Critical couplings of the finite-range well (1 − √r)/r, from Birman–Schwinger traces

In the continuum in three dimensions, H = −∇² − g v(r) (ħ = 1, mass ½), with v(r) = (1 − √r)/r for r < 1 and v = 0 beyond. Bound states with ℓ = 3 appear at couplings g₁ < g₂ < …. Bound the first two from the sums Tₙ = Σⱼ gⱼ⁻ⁿ, then repeat for ℓ = 4 and for ℓ = 5.

Bounds are rounded outwards (lower ones down, upper ones up). Percentages come from the printed numbers.

At zero energy the radial function is r³f, with f″ + 8f′/r = −g v f and f(0) = 1. It joins 1/r⁴ at r = 1 when the Jost function D(g) = f(1) + f′(1)/7 vanishes. In f = Σ(−g)ⁿfₙ, with f₀ = 1, the step from v fₙ to fₙ₊₁ turns r^p into r^(p+2)/((p + 2)(p + 9)). With D = Σ(−g)ⁿdₙ, so that dₙ₊₁ = ∫₀¹ r v fₙ dr/7:

v f₀ = 1/r − 1/√r
f₁ = r/8 − 4r^(3/2)/51
d₁ = 1/7 − 2/21 = 1/21 ≈ 0.04761905
v f₁ = 1/8 − 83√r/408 + 4r/51
f₂ = r²/144 − 83r^(5/2)/9690 + 2r³/765
d₂ = 1/112 − 83/7140 + 4/1071 = 89/85680 ≈ 0.001038749
v f₂ = r/144 − 3607r^(3/2)/232560 + 65r²/5814 − 2r^(5/2)/765
f₃ = r³/4320 − 3607r^(7/2)/8546580 + 65r⁴/255816 − 8r^(9/2)/158355
d₃ = 1/3024 − 3607/5697720 + 65/162792 − 4/48195 = 1427/102558960 ≈ 0.00001391395
d₄ ≈ 1.293890×10⁻⁷, d₅ ≈ 8.950497×10⁻¹⁰, d₆ ≈ 4.817534×10⁻¹²

Decimals are shown rounded, and later steps use unrounded values. D is the determinant Π(1 − g/gⱼ) of a positive kernel, so T₁ = d₁, T₂ = d₁T₁ − 2d₂, and so on by Newton's identities:

T₂ = 1/441 − 89/42840 = 19/99960 ≈ 0.0001900760
T₃ = 19/2099160 − 89/1799280 + 1427/34186320 = 53/39884040 ≈ 1.328852×10⁻⁶
T₄ ≈ 6.3278683×10⁻⁸ − 1.97441255×10⁻⁷ + 6.62568935×10⁻⁷ − 5.17556094×10⁻⁷ ≈ 1.085027×10⁻⁸
T₅ ≈ 9.491002×10⁻¹¹, T₆ ≈ 8.608582×10⁻¹³

Positivity means Tₙ^(−1/n) < g₁ < Tₙ₋₁/Tₙ. By Bonferroni's inequalities, the first zero of D cut off at order n is a lower bound for odd n and an upper one for even n. A validated node count gives 104.25 < g₁ < 104.26, and brackets give each printed bound's relative error, from the middle of that interval.

n | Tₙ^(−1/n) | Tₙ₋₁/Tₙ | zero at order n
1 | 21 (80%) | none | 21 (80%)
2 | 72 (31%) | 251 (141%) | none
3 | 90 (14%) | 144 (38%) | 35 (66%)
4 | 97.9 (6.1%) | 123 (18%) | none
5 | 101.0 (3.1%) | 115 (10%) | 50 (52%)
6 | 102.5 (1.7%) | 110.3 (5.8%) | none

Four traces also define a 2×2 Ritz problem, (T₁ − gT₂)(T₃ − gT₄) = (T₂ − gT₃)², or g² − 890.6303g + 91559.02 = 0. Its roots G₁ ≈ 118.594 and G₂ ≈ 772.04 give g₁ ≤ 119, 1.3 times closer than T₃/T₄, and g₂ ≤ 773. Taking G₂⁻⁴ ≈ 2.815×10⁻¹² out of T₄ raises that trace's bound from 97.9805 to g₁ ≥ 97.9869, which removes 0.10% of its error. Taking G₁⁻⁴ ≈ 5.0553×10⁻⁹ out of T₄ gives g₂ ≥ 114, which is 27% below the node count's g₂ ≈ 155.54.

For ℓ = 4, the divisor is (p + 2)(p + 11) and D = f(1) + f′(1)/9:
v f₀ = 1/r − 1/√r
f₁ = r/10 − 4r^(3/2)/63
d₁ = 1/9 − 2/27 = 1/27 ≈ 0.03703704
v f₁ = 1/10 − 103√r/630 + 4r/63
f₂ = r²/220 − 206r^(5/2)/36225 + r³/567
d₂ = 1/180 − 103/14175 + 4/1701 = 109/170100 ≈ 0.0006407995
v f₂ = r/220 − 16309r^(3/2)/1593900 + 347r²/46575 − r^(5/2)/567
f₃ = r³/7920 − 16309r^(7/2)/69733125 + 347r⁴/2421900 − 4r^(9/2)/137781
d₃ = 1/5940 − 16309/50207850 + 347/1676700 − 2/45927 = 14086/2033417925 ≈ 6.927253×10⁻⁶
d₄ ≈ 5.279610×10⁻⁸
T₂ = 1/729 − 109/85050 = 23/255150 ≈ 0.00009014305
T₃ = 23/6889050 − 109/4592700 + 14086/677805975 = 1889/4880203020 ≈ 3.870741×10⁻⁷
T₄ ≈ 1.43360763×10⁻⁸ − 5.77636260×10⁻⁸ + 2.565649183×10⁻⁷ − 2.111844147×10⁻⁷ ≈ 1.952954×10⁻⁹
Then g² − 1427.962g + 236863.8 = 0, so 150 ≤ g₁ ≤ 192 and, from T₄, 169 ≤ g₂ ≤ 1237.

For ℓ = 5, the divisor is (p + 2)(p + 13) and D = f(1) + f′(1)/11:
v f₀ = 1/r − 1/√r
f₁ = r/12 − 4r^(3/2)/75
d₁ = 1/11 − 2/33 = 1/33 ≈ 0.03030303
v f₁ = 1/12 − 41√r/300 + 4r/75
f₂ = r²/312 − 41r^(5/2)/10125 + 2r³/1575
d₂ = 1/264 − 41/8250 + 4/2475 = 43/99000 ≈ 0.0004343434
v f₂ = r/312 − 7639r^(3/2)/1053000 + 377r²/70875 − 2r^(5/2)/1575
f₃ = r³/13104 − 7639r^(7/2)/53439750 + 377r⁴/4252500 − 8r^(9/2)/439425
d₃ = 1/10296 − 7639/40540500 + 377/3118500 − 4/155925 = 29/7371000 ≈ 3.934337×10⁻⁶
d₄ ≈ 2.538717×10⁻⁸
T₂ = 1/1089 − 43/49500 = 3/60500 ≈ 0.00004958678
T₃ = 1/665500 − 43/3267000 + 29/2457000 = 47/327026700 ≈ 1.437192×10⁻⁷
T₄ ≈ 4.35512582×10⁻⁹ − 2.153769096×10⁻⁸ + 1.1922234144×10⁻⁷ − 1.0154868108×10⁻⁷ ≈ 4.910952×10⁻¹⁰
Then g² − 2097.882g + 512974.0 = 0, so 212 ≤ g₁ ≤ 283 and, from T₄, 233 ≤ g₂ ≤ 1816.

In these two cases node counts give g₁ ≈ 164.20 and 237.60, and g₂ ≈ 227.32 and 312.49, so g₂/g₁ goes from 1.49 to 1.38 and 1.32. Bargmann's 1/T₁ now falls short of g₁ by 84% and 86%, and T₂^(−1/2) by 36% and 40%. These intervals don't order the second ℓ = 3 level and the first ℓ = 5 level, which the node count puts at g ≈ 155.54 and 237.60.